Choosing N-representability conditions beyond P, Q and G: 6 electrons in 7 orbitals of the cation C=C=[C+]C with its C2–C3 bond stretched to 2.65 Å

The cation C₄H₅⁺ (SMILES C=C=[C+]C, with its heavy atoms numbered from the left), with its C2–C3 bond stretched from 1.24 to 2.65 Å. Its heavy atoms lie in the xy plane. Bond lengths in Å: C3–C4 1.39. We keep 6 electrons in 7 atom-centred combinations of RHF/cc-pVDZ orbitals, and freeze the other 22. They are 1 = s(C3), 2 = sp(C4→C3), 3 = sp(C2→C3), 4 = sp(C3→C2), 5 = p(C3), 6 = pz(C3), 7 = px(C2).

H = Σ h_pq E_pq + ½ Σ (pq|rs)(E_pq E_rs − δ_qr E_ps), where E_pq = a_p†a_q + b_p†b_q, and a and b annihilate up and down electrons. Our bounds are for this finite model, defined by these rounded integrals, with h_pq = h_qp, (pq|rs) = (qp|rs) = (rs|pq) and all others zero. Repulsion integrals under 2 were replaced by their mean field. All energies are in millihartree.
h11 = −2991, h22 = −2171, h33 = −2180, h44 = −2806, h55 = −2689, h66 = −2660, h77 = −1687, h12 = −567, h13 = −8, h14 = −69, h15 = 1, h23 = −19, h24 = 126, h25 = 1, h34 = −36, h35 = 2, h37 = 1, h45 = 1, h47 = −1, h57 = −7
(11|11) = 763, (11|22) = 492, (11|33) = 212, (11|44) = 561, (11|55) = 608, (11|66) = 611, (11|77) = 176, (22|22) = 777, (22|33) = 160, (22|44) = 344, (22|55) = 383, (22|66) = 393, (22|77) = 138, (33|33) = 675, (33|44) = 294, (33|55) = 230, (33|66) = 229, (33|77) = 559, (44|44) = 685, (44|55) = 544, (44|66) = 552, (44|77) = 235, (55|55) = 585, (55|66) = 530, (55|77) = 190, (66|66) = 595, (66|77) = 188, (77|77) = 606
(12|12) = 14, (14|14) = 56, (15|15) = 112, (16|16) = 108, (24|24) = 15, (25|25) = 7, (26|26) = 3, (34|34) = 5, (37|37) = 85, (45|45) = 42, (46|46) = 44, (56|56) = 29
(11|12) = 24, (11|13) = 11, (11|14) = −89, (11|15) = 2, (11|23) = −2, (11|24) = −3, (11|34) = −22, (11|57) = −5, (22|12) = −14, (22|13) = 9, (22|14) = −71, (22|23) = −6, (22|24) = −45, (22|34) = −11, (22|57) = −2, (33|12) = 6, (33|13) = −6, (33|14) = 17, (33|23) = −2, (33|24) = 18, (33|34) = −9, (33|57) = −3, (44|12) = 17, (44|14) = 16, (44|24) = 46, (44|34) = −17, (44|57) = −2, (55|12) = 17, (55|13) = 4, (55|14) = −18, (55|24) = 16, (55|34) = −16, (55|57) = −3, (66|12) = 13, (66|13) = 4, (66|14) = −16, (66|23) = −2, (66|24) = 17, (66|34) = −17, (66|57) = −3, (77|12) = 5, (77|13) = −5, (77|14) = 12, (77|23) = −3, (77|24) = 11, (77|34) = −8, (77|57) = −6
(12|14) = −6, (13|14) = −5, (14|24) = 17, (14|34) = 3, (15|17) = −2, (15|25) = 13, (15|37) = 5, (15|45) = 28, (16|26) = 4, (16|46) = 30, (25|45) = 3, (26|46) = 4, (27|37) = −2, (36|46) = −2, (37|45) = 5, (37|47) = 3

How cheaply can we bound the energy E of the lowest singlet to within 7? The variational 2-RDM (two-electron reduced density matrix) lower bound, or bootstrap, is a semidefinite program. Its unknowns are the one- and two-body moments (expectation values), and it minimizes ⟨H⟩ under conditions that the true state meets. The moments that it finds, the minimizer, need not be those of any state. They can be taken real, and averaged over spin rotations and the changes of orbitals' signs that leave H unchanged. We start with the sum rules ⟨N⟩ = 6, ⟨E_pq N⟩ = 6⟨E_pq⟩ and ⟨S²⟩ = 0, and with ⟨O†O⟩ ≥ 0 for every O that removes two electrons (the P condition), adds two (Q) or moves one (G). At each step we try further conditions, going on to larger ones, up to a limit, if none gains much. We shortlist them by their results, and from that list keep the cheapest that meets the target, or else the cheapest that gains at least three quarters as much as the best.

For orbital 1, say, α1 = a1†a1, β1 = b1†b1, α1′ = 1 − α1, n1 = E11, m1 = 2 − n1, q1 = n1 − 1, S1 is its spin, and z1, s1 and d1 project on zero, single and double occupation. A configuration lists the number of electrons in each orbital. The upper bound comes from a truncated configuration-interaction (CI) trial state, here CI with at most two singly occupied orbitals, at −10844.13. Its main configurations, with their weights rounded down, are 1122000 34.9%, 2022000 24.2%, 2121000 16.4%, 0222000 8.2%, 1221000 6.8%, 1120200 1.2%. We build several such states with the help of full CI, which is affordable here, and pick one with a small error. Full CI also guides the search, by showing how much is left to gain. Numbers are computed in floating point unless they are called proved. Proved bounds are rounded outwards. Unproved energies and gains can be off by 1 in their last digit, as we round them so that they add up. Working uses the printed numbers, an expectation value given without working uses the unrounded moments, and a 0 may be a small number rounded.

Step 1. P, Q and G give −10883.56, which leaves a gap of 39.43. We show a few of the moments, rounded, in units of 10⁻³. We mostly pick ones that differ a lot from the trial state's, or that a test below depends on.
moment | meaning | trial state | minimizer
m3 | holes in sp(C2→C3) | 50 | 492
n5 | electrons in p(C3) | 66 | 593
z3 | sp(C2→C3) empty | 19 | 15
m3n7 | holes in sp(C2→C3) times electrons in px(C2) | 76 | 255
S3·S5 | spin correlation of sp(C2→C3) and p(C3) | 0 | −256
E21 | an electron from s(C3) to sp(C4→C3) | 821 | 841
E43 | an electron from sp(C2→C3) to sp(C3→C2) | 57 | 277
Against the trial state, the minimizer changes the terms of H that move no electrons by −18.7. Among the others, it saves most on moving an electron from sp(C2→C3) to sp(C3→C2) (−47.7), then an electron from s(C3) to sp(C4→C3) (−18.1).

Erdahl's T1 condition is ⟨O†O + OO†⟩ ≥ 0 for any sum O of products of three annihilators. The three-body terms cancel. T2 is like T1, but for products of a creator followed by two annihilators. The negative eigenvalues of the whole T1 matrix, over spin orbitals, add up to −513 in those units, with most weight on products of the orbitals 337 (17%), 347 (11%), 455 (9%) and 156 (7%). Those of T2 add up to −1767, led by 5†37 (13%), 3†45 (5%), 7†57 (3%) and 1†34 (2%).

To find the numbered tests, we scan thousands of simple inequalities at the minimizer, and pick a few that it breaks, favouring short ones with a large estimated gain.

(1) An odd number of electrons in sp(C2→C3), p(C3) and px(C2) leaves a net spin. With Y = m3 + n5 − n7 − 1 and T = S3 + S5 + S7, Y + 2Tz is odd, so its square is at least 1, and averaging over rotations gives 3Y² + 4T² ≥ 3.
⟨Y²⟩ = ⟨1 − m3 − n5 + 3 n7 + 2 z3 + 2 d5 + 2 d7 + 2 m3n5 − 2 m3n7 − 2 n5n7⟩ = 1000 − 492 − 593 + 3(141) + 2(15) + 2(37) + 2(23) + 2(390) − 2(255) − 2(150) = 458
⟨T²⟩ = ⟨¾ s3 + ¾ s5 + ¾ s7 + 2 S3·S5 + 2 S3·S7 + 2 S5·S7⟩ = ¾(463) + ¾(520) + ¾(94) + 2(−256) + 2(3) + 2(−83) ≈ 136
⟨3Y² + 4T² − 3⟩ = 3(458) + 4(136) − 3000 = −1082, which is impossible. The trial state gives 6.4.

(2) X = m3 − n7, or 2 less the electrons in sp(C2→C3) and px(C2), takes integer values, so X² ≥ X.
⟨X⟩ = ⟨m3 − n7⟩ = 492 − 141 = 351
⟨X²⟩ = ⟨m3 + n7 + 2 z3 + 2 d7 − 2 m3n7⟩ = 492 + 141 + 2(15) + 2(23) − 2(255) = 199
⟨½X(X − 1)⟩ = ½(199) − ½(351) = −76, which is impossible. The trial state gives 0.1.

Braces limit O to some orbitals. Three sets in braces give the orbitals for each of O's three factors. Doublet or quartet limits O to that spin. We can ask that a few orbitals have a positive reduced density matrix, with only the electron numbers and spins that the other orbitals can complete. Its higher moments are new unknowns, shared with any other condition on those orbitals.
A condition's cost is its number of Lagrange multipliers: one for an equation or inequality, and r(r + 1)/2 for each spin block with r rows, which makes 3724 for P, Q and G. Its least eigenvalue is that of its matrix at the current minimizer, in the moments' units, with a row for each distinct product of operators. Its gain is the rise in the bound when we add it and solve again. A density matrix has a row for each allowed state. Higher moments are chosen to make the least eigenvalue as large as possible, even where kept conditions share them.
To search for good orbitals for a type of condition, we estimate the gains of many choices, solve with up to three of the most promising, and list the best. Other candidates may just take the orbitals of a numbered test. In all we solve with 11 conditions, and list 8.
condition | cost | least eigenvalue | gain
(2) alone | 1 | – | 20.14
(1) alone | 1 | – | 4.86
T1 on {3}{3}{7} | 1 | −42 | 14.01
density matrix of {3,7} | 15 | −11 | 20.20
(1) for every choice of orbitals | 105 | – | 4.86
T2 on {1,4,5,7}†{7}{3,5} | 172 | −49 | 8.20
T1 on {2,3,4,7} | 220 | −47 | 16.11
doublet T1 on {5,7}{1,3,4}{2,3,6} | 595 | −49 | 18.58
We keep (2) alone, and the gap falls to 19.29.

Step 2.
moment | meaning | trial state | minimizer
n5 | electrons in p(C3) | 66 | 525
S1·S2 | spin correlation of s(C3) and sp(C4→C3) | −283 | −325
S3·S5 | spin correlation of sp(C2→C3) and p(C3) | 0 | −143
E43 | an electron from sp(C2→C3) to sp(C3→C2) | 57 | 306
E24E12 | electrons from sp(C3→C2) to sp(C4→C3) and from sp(C4→C3) to s(C3) | −648 | −558

The negative eigenvalues of T1 add up to −365, led by 347 (12%), 156 (10%), 125 (6%) and 337 (5%). Those of T2 add up to −1427, led by 5†37 (5%), 4†12 (2%), 1†12 (2%) and 7†57 (2%).

(3) This tests the amplitude for moving an electron from s(C3) to sp(C4→C3) with the T2 operators u = b1†a1a2, v = b4†a1a2 and w = b2†a1a2, writing (u,v) for ⟨u†v + vu†⟩.
(u,u) = ⟨α1β1′α2 + α1′β1α2′⟩ = ⟨½ s1 + ⅔ S1·S2⟩ = ½(484) + ⅔(−325) ≈ 25.3
(v,v) = ⟨α1α2β4′ + α1′α2′β4⟩ = ⟨¼ − ¼ q1 − ¼ q2 + ¼ q1q2 + ¼ q1m4 + ¼ q2m4 + ⅓ S1·S2 + ⅓ S1·S4 + ⅓ S2·S4⟩ = 250 − ¼(300) − ¼(−101) + ¼(−339) + ¼(220) + ¼(−14) + ⅓(−325) + ⅓(−54) + ⅓(−93) ≈ 9.7
(w,w) = ⟨α1α2β2′ + α1′α2′β2⟩ = ⟨½ s2 + ⅔ S1·S2⟩ = ½(591) + ⅔(−325) ≈ 79
(u,v) = ⟨b1†b4 − b1†b4α1 − b1†b4α2⟩ = ⟨⅙ E14 − ½ E14n1 − ⅓ E14q2 − ⅙ E24E12⟩ = ⅙(307) − ½(243) − ⅓(127) − ⅙(−558) ≈ −19.7
(u,w) = ⟨b2†b1 − b2†b1α1 − b2†b1α2⟩ = ⟨−½ E21n2 + ½ E21m1⟩ = −½(376) + ½(286) = −45
(v,w) = ⟨b2†b4 − b2†b4α1 − b2†b4α2⟩ = ⟨⅙ E24 − ½ E24n2 − ⅓ E24q1 − ⅙ E14E21⟩ = ⅙(−428) − ½(−173) − ⅓(−270) − ⅙(531) ≈ 16.7
For O = 3u + 2v + w, (O,O) = 9(25.3) + 4(9.7) + 79 + 12(−19.7) + 6(−45) + 4(16.7) ≈ −94, which is impossible. The trial state gives 10.5.

We solve with 13 conditions, and list 8.
condition | cost | least eigenvalue | gain
density matrix of {3,7} | 15 | −0.33 | 0.06
density matrix of {1,2,4} | 105 | −0.77 | 4.33
T1 on {3,4}{5,7}{1,3,4} | 157 | −15 | 2.51
T2 on {1,2,3,4}†{1}{2,4} | 172 | −7.4 | 3.03
density matrices of {1,2,4} and {1,2,5} | 210 | −0.77 | 5.52
(3) for every choice of orbitals | 210 | – | 1.95
quartet T2 on {1,3,4,7}†{1,3,4,5}{2,3,4,5} | 820 | −8.4 | 5.08
T1 on {1,2,3,4,7} | 875 | −14 | 3.00
The last addition has cut the gain of the density matrix of {3,7} from 20.20 to 0.06. We keep the density matrix of {1,2,4}, and the gap falls to 14.96.

Step 3. The unit is now 10⁻⁴.
moment | meaning | trial state | minimizer
n5 | electrons in p(C3) | 660 | 5107
n5n7 | electrons in p(C3) times electrons in px(C2) | 22 | 966
S3·S5 | spin correlation of sp(C2→C3) and p(C3) | 0 | −1379
E21 | an electron from s(C3) to sp(C4→C3) | 8207 | 8428
E43 | an electron from sp(C2→C3) to sp(C3→C2) | 575 | 2991

The negative eigenvalues of T1 add up to −3215, led by 347 (11%), 156 (9%), 337 (6%) and 125 (5%). Those of T2 add up to −11733, led by 5†37 (6%), 7†57 (2%), 5†47 (2%) and 3†35 (2%).

(4) This tests the amplitude for moving two electrons from sp(C3→C2) and p(C3) to sp(C2→C3) and px(C2) with the T2 operators u = b5†a3a7, v = b7†a3a7, w = b7†a4a7 and x = b5†a4a5.
(u,u) = ⟨α3β5′α7 + α3′β5α7′⟩ = ⟨½ n7 + ¼ m3n5 − ¼ m3n7 − ¼ n5n7 + ⅓ S3·S5 + ⅓ S3·S7 + ⅓ S5·S7⟩ = 14
(v,v) = ⟨α3α7β7′ + α3′α7′β7⟩ = ⟨½ n7 − d7 + ⅔ S3·S7⟩ = 369
(w,w) = ⟨α4α7β7′ + α4′α7′β7⟩ = ⟨½ n7 − d7 + ⅔ S4·S7⟩ = 249
(x,x) = ⟨α4α5β5′ + α4′α5′β5⟩ = ⟨½ n5 − d5 + ⅔ S4·S5⟩ = 1318
(u,v) = ⟨b7†b5α3′ − b7†b5α7⟩ = ⟨−½ E75n7 + ⅓ E75m3 − ⅙ E73E35⟩ = 147
(u,w) = ⟨−a3†b7†b5a4⟩ = ⟨−⅓ E34E75 − ⅙ E74E35⟩ = −137
(u,x) = ⟨a3†a7†a5a4⟩ = ⟨⅙ E34E75 − ⅙ E74E35⟩ = 285
(v,w) = ⟨a4†a3α7 − a4†a3β7⟩ = ⟨−⅙ E43n7 − ⅓ E73E47⟩ = 16
(v,x) = 0
(w,x) = ⟨−a5†b7†b5a7⟩ = ⟨⅔ S5·S7⟩ = −304
For O = 6u − 2v + 2w − x, (O,O) = 36(14) + 4(369) + 4(249) + 1318 − 24(147) + 24(−137) − 12(285) − 8(16) + 4(0) − 4(−304) = −4854, which is impossible. The trial state gives 91.

We solve with 11 conditions, and list 5.
condition | cost | least eigenvalue | gain
(4) alone | 1 | – | 0.43
T2 on {5,7}†{3,4}{5,7} | 172 | −122 | 0.60
T1 on {2,4,7}{3,4,7}{1,2,3,4} | 650 | −137 | 2.53
quartet T2 on {1,2,3,4}†{1,3,4,5}{2,3,4,5} | 820 | −82 | 2.48
doublet T1 on {5,7}{3,4,6}{1,2,3,4} | 820 | −171 | 2.87
We keep T1 on {2,4,7}{3,4,7}{1,2,3,4}, and the gap falls to 12.43.

Step 4.
moment | meaning | trial state | minimizer
d6 | pz(C3) doubly occupied | 215 | 277
n5 | electrons in p(C3) | 660 | 4370
S3·S5 | spin correlation of sp(C2→C3) and p(C3) | 0 | −1039
S5·S6 | spin correlation of p(C3) and pz(C3) | 0 | 36
E43 | an electron from sp(C2→C3) to sp(C3→C2) | 575 | 2574
Against the trial state, the minimizer changes the terms of H that move no electrons by +6.0. Among the others, it saves most on moving an electron from sp(C2→C3) to sp(C3→C2) (−43.4), then an electron from s(C3) to sp(C4→C3) (−17.0).

The negative eigenvalues of T1 add up to −1810, led by 357 (7%), 156 (6%), 347 (5%) and 345 (5%). Those of T2 add up to −8866, led by 5†37 (4%), 7†57 (2%), 4†15 (2%) and 4†37 (2%).

(5) W = S3·S6 − 3 S5·S6 vanishes unless pz(C3) has an unpaired electron. If only orbital 3 has one too, W ≥ −¾, and if only 5 has, W ≥ −¾. If both have, W is −½ in the quartet and ½ ± ½√13 in the doublets. So, rounding down, W ≥ −(11/8) s6.
⟨(11/8) s6 + S3·S6 − 3 S5·S6⟩ = (11/8)(7) + (−19) − 3(36) ≈ −117, which is impossible. The trial state gives 0.

T2′ extends T2 by letting each of its two squares add its own single annihilators, on any of the same orbitals, to O.
We solve with 22 conditions, and list 10.
condition | cost | least eigenvalue | gain
(5) alone | 1 | – | 0.09
(5) for every choice of orbitals | 210 | – | 0.10
T1 on {3,4,5,7} | 220 | −59 | 0.64
doublet T1 on {2,3}{5,7}{1,3,4} | 253 | −98 | 0.45
density matrices of {1,5,6}, {3,5,6} and {4,5,6} | 315 | −4.3 | 0.10
T2 on {5,7}†{5,7}{1,2,3,4} | 664 | −64 | 0.32
T1 on {2,3,4,5,7} | 875 | −101 | 0.81
density matrix of {1,2,3,4} | 902 | −1.7 | 4.43
T2′ on {1,2,3,4}†{1,2}{1,2,3,4} | 1806 | −54 | 2.35
T2 on {1,2,3,4}†{1,2,3}{1,2,3,4} | 2130 | −46 | 1.71
We keep the density matrix of {1,2,3,4}, and the gap falls to 8.00.

Step 5.
moment | meaning | trial state | minimizer
d6 | pz(C3) doubly occupied | 215 | 285
n5 | electrons in p(C3) | 660 | 2800
S3·S5 | spin correlation of sp(C2→C3) and p(C3) | 0 | −446
S5·S6 | spin correlation of p(C3) and pz(C3) | 0 | 24
E43 | an electron from sp(C2→C3) to sp(C3→C2) | 575 | 1801

The negative eigenvalues of T1 add up to −770, led by 156 (9%), 347 (9%), 337 (8%) and 357 (7%). Those of T2 add up to −3204, led by 5†37 (6%), 4†37 (3%), 5†47 (3%) and 5†35 (3%).

(6) This tests the spins and occupations of p(C3) and pz(C3) with the T2 operators u = b6†b5a6, v = α6a5, w = β6a5 and x = b6†b3a6.
(u,u) = ⟨β5α6β6′ + β5′α6′β6⟩ = ⟨½ n6 − d6 − ⅔ S5·S6⟩ = ½(572) − 285 − ⅔(24) = −15, which is already impossible
(v,v) = ⟨α5α6 + α5′α6⟩ = ⟨½ n6⟩ = ½(572) = 286
(w,w) = ⟨α5β6 + α5′β6⟩ = ⟨½ n6⟩ = ½(572) = 286
(x,x) = ⟨β3α6β6′ + β3′α6′β6⟩ = ⟨½ n6 − d6 − ⅔ S3·S6⟩ = ½(572) − 285 − ⅔(−14) ≈ 10.3
(u,v) = ⟨−a5†b6†b5a6⟩ = ⟨⅔ S5·S6⟩ = ⅔(24) = 16
(u,w) = ⟨a5†b6†b5a6⟩ = ⟨−⅔ S5·S6⟩ = −⅔(24) = −16
(u,x) = ⟨b5†b3α6 − b5†b3β6⟩ = ⟨⅙ E53n6 + ⅓ E63E56⟩ = ⅙(−14) + ⅓(13) = 2
(v,w) = ⟨α6β6⟩ = ⟨d6⟩ = 285
(v,x) = ⟨−a5†b6†b3a6⟩ = ⟨−⅙ E53n6 − ⅓ E63E56⟩ = −⅙(−14) − ⅓(13) = −2
(w,x) = ⟨a5†b6†b3a6⟩ = ⟨⅙ E53n6 + ⅓ E63E56⟩ = ⅙(−14) + ⅓(13) = 2
For O = 5u − 3v + 3w − x, (O,O) = 25(−15) + 9(286) + 9(286) + 10.3 − 30(16) + 30(−16) − 10(2) − 18(285) + 6(−2) − 6(2) ≈ −1351, which is impossible. The trial state gives 0.

(7) The spin of pz(C3) can't pair fully with sp(C4→C3), sp(C2→C3), sp(C3→C2) and px(C2) at once. They have spin j ≤ 2, and its product with a spin ½ is at least −(j + 1)/2. So S6·(S2 + S3 + S4 + S7) ≥ −(3/2) s6.
⟨(3/2) s6 + S2·S6 + S3·S6 + S4·S6 + S6·S7⟩ = (3/2)(2) + (−4) + (−14) + (−8) + (−1) = −24, which is impossible. The trial state gives 0.

We solve with 16 conditions, and list 9.
condition | cost | least eigenvalue | gain
(7) alone | 1 | – | 0.09
(6) alone | 1 | – | 0.09
density matrices of {1,5,6}, {2,5,6} and {3,5,6} | 315 | −2.9 | 0.11
quartet T2 on {1,4,5,7}†{3,4,7}{1,4,5,7} | 666 | −47 | 0.26
T2′ on {1,2,3,4}†{1,2}{1,2,3,4} | 1806 | 1.9 | 0.00
doublet T1 on {5,7}{1,3,4,6,7}{2,3,4,5,6} | 2211 | −52 | 0.84
T1 on {1,2,3,4,5,7} | 2695 | −43 | 0.89
quartet T2 on {1,2,3,4,5,7} | 4095 | −55 | 1.02
all of T1 | 6958 | −57 | 1.59
We keep quartet T2 on {1,2,3,4,5,7}, and the gap falls to 6.98.

These five additions cost 5753, and meet the target. Leaving out each addition in turn would lose 1.22, 0.00, 0.41, 1.64 and 1.02. So the density matrix of {1,2,4}, the costliest that the target can spare, could now be dropped, which would save 105 and leave a gap of 6.98. For comparison, P, Q and G would leave 13.38 with all of T1 at a cost of 6958, or 9.44 with all of T2′ at a cost of 74781.

For the conditions that we kept, the Lagrange multipliers write H as a constant plus terms with nonnegative expectation values (a sum-of-squares certificate, too long to print). Rounding them and the trial state, checking in exact arithmetic and rounding the result outwards proves −10851.11 ≤ E ≤ −10844.12.
Evaluating the certificate in the trial state shows where the remaining gap is, rounded so as to add up: 1.69 in P, 1.06 in Q, 1.73 in G, 0.02 in (2), 0.02 in the density matrix of {1,2,4}, 0.20 in T1 on {2,4,7}{3,4,7}{1,2,3,4}, 0.48 in the density matrix of {1,2,3,4} and 1.78 in quartet T2 on {1,2,3,4,5,7}. Full CI gives −10848.15, so 4.02 of the gap is the trial state's own error.